The Hartree–Fock weight in NH₂CHCHCHO, from energy moments

C₃H₅NO is the planar all-trans zigzag NH₂–CH–CH–CH–O, numbered 1 to 5 in that order. Its chain bonds lie in the yz plane at ±30° to +y, with the even atoms towards +z, and all its angles are 120°. It has N1–C2 = 1.36, C2–C3 = 1.37, C3–C4 = 1.45, C4–O5 = 1.22, N–H = 1.01 and C–H = 1.09 Å. Ĥ is the Coulomb Hamiltonian of 6 π electrons (32 more are frozen) in 5 orbitals: π₁² π₂² π₃² of Hartree–Fock (RHF) in cc-pVDZ, and the 2 virtual π combinations closest to the STO-3G space. Its rounded integrals define a finite-basis problem, not the continuum one. Energies are in mEh, with totals counted from E(RHF) = −245.817 Eh. The Fock levels are π₁ −536 (39% on N1), π₂ −493 (43% on O5), π₃ −317 (46% on C3), π₄ 206 (38% on C2) and π₅ 378. Percentages are uncertified weights of orbitals on atoms and, below, of vectors in excitations i → a of the RHF determinant (only the largest are listed).

ψ is the lowest of 50 ¹A′ states (in Cs), with energy E₀. Bound w = |⟨Φ|ψ⟩|², for the RHF determinant Φ, from its Lanczos coefficients a_k (diagonal) and b_k, which encode its energy moments, and a sharp floor under the second level. Bounds are rounded outwards. Widths are taken from the printed bounds; other table entries, intermediate steps and diagnostics use unrounded values.

As exceptions, (V/D)², the share of the variance and the share of the slack come from the printed numbers.

The second ¹A′ level (88% π₃ → π₄), rounded down, is β = 270. A verified Cholesky factorization of Ĥ − β plus a rank-one term proves that only ψ lies below it (this step needs the whole matrix, and is not timed below). So w is Φ's whole weight below 270. These are the heaviest excitations in ψ, each with the norm V and mean energy D of its part of ĤΦ, and the first-order weight (V/D)² (all uncertified):
excitation | coupling V | energy D | (V/D)² | weight in ψ
π₃² → π₄² | 68 | 651 | 0.011 | 0.0099
π₂² → π₄² | 73 | 996 | 0.0054 | 0.0063
π₁ π₂ → π₄ π₅ | 77 | 1402 | 0.0030 | 0.0060
π₁ π₃ → π₄ π₅ | 48 | 1204 | 0.0016 | 0.0050
π₂² → π₄ π₅ | 58 | 1296 | 0.0020 | 0.0048

Their V² make up 55% of the variance, b₁² = 198.82². With a₁ = 0, Cantelli's inequality gives w ≥ 270²/(270² + 198.82²) ≈ 0.648. Next, a₂ = 917.21, so the Ritz values are 458.605 ∓ √(458.605² + 198.82²) = −41.24 and 958.45. As E₀ is below the first, averaging (Ĥ − 958.45)² in Φ gives w ≤ (198.82² + 958.45²)/999.69² ≈ 0.959 (Gauss). For the other side, the pivots of the Lanczos matrix minus β start from d₁ = −270, with d₂ = 917.21 − 270 + 198.82²/270 = 793.6. Closing the chain with a* = β + b₂²/d₂ = 270 + 314.52²/793.6 = 394.7 makes β an eigenvalue, with the levels −52.8, 270 and 1094.6 (Gauss–Radau) and the lowest eigenvector (1, −0.2655, 0.1866). No spectrum with these moments has less weight below β (Chebyshev–Markov–Stieltjes), so w ≥ 1/(1 + 0.2655² + 0.1866²) ≈ 0.904.

Repeating this for 8 steps (0.2 ms to find a_k and b_k), the lowest levels also enclose E₀ (Lehmann, Ritz). The last column uses the uncertified w = 0.94081:
k | a_k | b_k | d_k | a* | E₀ ≥ | E₀ ≤ | w ≥ | w ≤ | width/(1 − w)
1 | 0 | 199 | −270 | 124 | −146.5 | 0 | 0.648 | 1 | 5.9
2 | 917 | 315 | 794 | 395 | −52.8 | −41.2 | 0.904 | 0.959 | 0.93
3 | 1262 | 645 | 867 | 750 | −47.2 | −44.6 | 0.933 | 0.950 | 0.29
4 | 1486 | 743 | 736 | 1020 | −46.33 | −45.58 | 0.9390 | 0.9450 | 0.10
5 | 1514 | 552 | 494 | 887 | −46.17 | −45.99 | 0.9403 | 0.9421 | 0.030
6 | 1355 | 517 | 467 | 843 | −46.130 | −46.092 | 0.94069 | 0.94115 | 0.0078
7 | 1357 | 660 | 515 | 1117 | −46.1233 | −46.1134 | 0.94077 | 0.94092 | 0.0025
8 | 1827 | 778 | 710 | 1123 | −46.1214 | −46.1186 | 0.940797 | 0.940841 | 0.00074

At k = 3, 46% of the slack is in the lower bound, whose spectrum puts 0.028 at 270. The true second level has 0.0085, and the heaviest excited levels have 0.0085 at 270 (88% π₃ → π₄), 0.0095 at 757 (37% π₃² → π₄ π₅) and 0.014 at 923 (21% π₂² → π₄ π₅), uncertified. Lowering β to 112 or 17 would leave w ≥ 0.900 or 0.734. Knowing E₀ = −46.12 would give Eckart's w ≥ 270/316.12 ≈ 0.854, and Gordon's w ≤ 1/(1 + (46.12/198.82)²) ≈ 0.949, and then [0.9350, 0.9435] at k = 2, [0.9397, 0.9416] at k = 3 and [0.94054, 0.94099] at k = 4.

Varying C4–O5, with new orbitals each time:
C4–O5 | b₁ | a₂ | b₂ | β | w ≥ (Cantelli) | w at k = 2 | w later | heaviest excitation
1.10 Å | 201 | 1000 | 323 | 295 | 0.682 | [0.919, 0.964] | [0.9487, 0.9529] at k = 4 | 1.1% π₃² → π₄²
1.22 Å | 199 | 917 | 315 | 270 | 0.648 | [0.904, 0.959] | [0.9403, 0.9421] at k = 5 | 0.99% π₃² → π₄²
1.30 Å | 196 | 882 | 319 | 251 | 0.620 | [0.893, 0.957] | [0.9330, 0.9355] at k = 5 | 1.0% π₃² → π₄²
1.50 Å | 184 | 872 | 328 | 196 | 0.532 | [0.872, 0.961] | [0.9229, 0.9243] at k = 6 | 1.4% π₃² → π₄²

So w falls at each step from 1.10 Å to 1.50 Å.